A Delsarte–Yudin test of the axes through the roots of D₅ as a ground state of (1 − r²)⁴ on ℝP⁴

N = 20 undirected axes in ℝ⁵ act as classical particles. Two at an angle θ have the distance r = sin θ. The energy E sums (1 − r²)⁴ over all 190 pairs, and E₀ is its minimum. The candidate is the axes through the vectors in ℝ⁵ with 2 entries ±1 and any others 0, normalized.

Bounds are rounded outwards (lower ones down, upper ones up). Unlike other decimals, differences from a bound (also as percentages) use its printed value.

A vector that shares j nonzero positions with a given one, i of them with the opposite sign, can be chosen in C(2, j) C(j, i) C(3, 2 − j) 2^(2 − j) ways, and the inner product is (j − 2i)/2. Opposite points share an axis, so the counts at ± each inner product are added and halved.

With t = cos²θ, a pair has f(t) = t⁴. The zonal polynomials of ℝP⁴ are P₁ = (5t − 1)/4, P₂ = (21t² − 14t + 1)/8, P₃ = (429t³ − 495t² + 135t − 5)/64, … Decimals are calculated from unrounded values, and then rounded.
t | partners n | f | P₁ | P₂ | P₃
0 | 7 | 0 | −1/4 | 1/8 | −5/64
1/4 | 12 | 1/256 | 1/16 | −19/128 | 289/4096
So E/N = ½ Σ n f = 3/128. The candidate's structure factors S_k = 1 + Σ n P_k are S₁ = 0, S₂ = 3/32, S₃ = 1331/1024, so it's a 1-design. Any configuration's S_k are sums of squares, and for h = Σ c_k P_k,
2E/N = 20c₀ − h(1) + Σ n (f − h) + Σ_(k≥1) c_k S_k.
A bound needs h ≤ f and c₁, c₂, … ≥ 0.

Interpolating f at its own 0, 1/4, 1/4 gives Newton coefficients 0, 1/64, 3/16, and h = 11/1120 + (3/40) P₁ + (1/14) P₂. It proves E₀/N ≥ 0.02008, and misses the candidate by (c₂S₂)/2 ≈ 0.0034.

In an ideal 2-design, the 19 partners would have Σt = 3, Σt² = 5/7. Radau quadrature puts them at 0 and the root of 21t − 5, with weights 6.4, 12.6. The divided differences of f at 0, 5/21, 5/21 are
order 0: 0, 625/194481, 625/194481
order 1: 125/9261, 500/9261
order 2: 25/147
Newton's products expand as
t = 1/5 + (4/5) P₁
t(t − 5/21) = 4/105 + (12/35) P₁ + (8/21) P₂
So h = 85/9261 + (640/9261) P₁ + (200/3087) P₂. The slack f − h = (1/21)t(t − 5/21)²(10 + 21t) is nonnegative on [0, 1). Hence E₀/N ≥ (20c₀ − h(1))/2 = (20 × 85/9261 − 1325/9261)/2, and
0.02024 ≤ E₀/N ≤ 0.02344.

These bounds differ by 0.00320, which is 14% of the upper bound. Of the slack, 4.8% comes from t = 1/4 and 95.2% from S₂. The best of 100 numerical descents has the candidate's energy, to 0.01% of the gap, so its optimality is left open here.

Lower degrees give 0.005 (degree 1, contacts at 0.158).